Ising star of seven spins with a mode that stretches one bond

With Pauli matrices X, Y, Z, and no cut-off on the quanta, whose energy is the unit,
H = h + a†a + gV(a + a†), g = 1.5,
h = X₁ + X₂ + X₃ + X₄ + X₅ + X₆ + X₇ − 0.25(Z₁Z₂ + Z₁Z₃ + Z₁Z₄ + Z₁Z₅ + Z₁Z₆ + Z₁Z₇),
V = Z₁Z₂.
Enclose the lowest energy E.

Bounds are rounded outwards (lower ones down, upper ones up). Gaps come from the printed numbers.

h has the lowest level −7.095. With |A|² = A†A, dropping |a + gV|² leaves h − 2.25V² ≥ −9.346, where
V² = 1.
The bound ignores the commutators
C = [h, V] = −2i(Y₁Z₂ + Z₁Y₂),
D = [V, C] = −4(X₁ + X₂),
C†C = 8 + 8X₁X₂.

Eigenstates have ⟨[H, Va]⟩ = ⟨(C − V)a − gV²⟩ = 0. Adding cg times this and its adjoint turns the square into |a + g(1 − c)V − gcC|², and leaves h − g²[(1 + c²)V² − c(1 − c)D + c²C†C]. Its lowest level, a lower bound on E for any c, is at least −8.873 at c = 0.03, −8.617 at 0.05, −8.206 at 0.1, −8.602 at 0.15 and −9.769 at 0.2 (near the best of eleven values tried, 70 ms in all). For c = 0.1 the operator is
h − 2.2725V² + 0.2025D − 0.0225C†C = −2.4525 + 0.19(X₁ + X₂) + X₃ + X₄ + X₅ + X₆ + X₇ − 0.18X₁X₂ − 0.25(Z₁Z₂ + Z₁Z₃ + Z₁Z₄ + Z₁Z₅ + Z₁Z₆ + Z₁Z₇).

The adiabatic bound works with the coordinate q = (a + a†)/2 instead. The zero-point energy of an oscillator of frequency κ gives a†a ≥ (1 − κ²)q² − (1 − κ)/2, and what is left can be minimized at each q. The lowest level of h + 3qV is concave in q, so it lies above its chords, and its slope is at most 3 in size. At q = −1.75, −1.5, …, 1.75 it is at least −10.982, −10.28, −9.594, −8.932, −8.31, −7.756, −7.324, −7.096, −7.143, −7.45, −7.931, −8.512, −9.149, −9.821, −10.513. With κ = 0.15 the worst piece is −6.164 + 2.744q + 0.9775q² − 0.425, at q ≈ −1.404, so E ≥ −8.515. A finer and wider grid gives −8.513 at κ = 0.15, and a coherent state at q = −1.375 gives E ≤ −8.043.

Ritz gives −7.542 with 1 quantum, −7.764 with 2, −8.014 with 4 and −8.0968 with 8. From below, E ≥ x if every 128×128 pivot Fₙ = h + n − x − (n + 1)g²VFₙ₊₁⁻¹V is positive, where a completed square shows Fₙ ≥ n/2 for large n. With that and Ritz at 26 quanta, E is in [−8.0978963, −8.0978962] (0.6 s). Relative to the shift from h's level (≈ 1.00) the gaps are 125% (square), 11% (commutator) and 42% (adiabatic).

uncertified means | h | D | C†C
lowest level at c = 0 | −7.10 | 7.78 | 15.68
at c = 0.1 | −6.87 | 6.32 | 15.32
Ritz state, with ⟨a†a⟩ ≈ 1.7 | −6.26 | 3.62 | 15.29

As g varies, with the lower bounds on the left:
g | square | commutator (c) | adiabatic (κ) | E | coherent state
0.375 | −7.236 | −7.150 (0.15) | −7.182 (0.88) | [−7.127, −7.126] | −7.097
0.75 | −7.658 | −7.314 (0.15) | −7.367 (0.6) | [−7.234, −7.233] | −7.116
1.125 | −8.361 | −7.603 (0.15) | −7.751 (0.3) | [−7.482, −7.481] | −7.326
1.5 | −9.346 | −8.206 (0.1) | −8.513 (0.15) | [−8.098, −8.097] | −8.043
2.25 | −12.158 | −10.679 (0.05) | −11.133 (0.05) | [−10.655, −10.654] | −10.645
3 | −16.096 | −14.549 (0.03) | −15.003 (0.05) | [−14.509, −14.508] | −14.505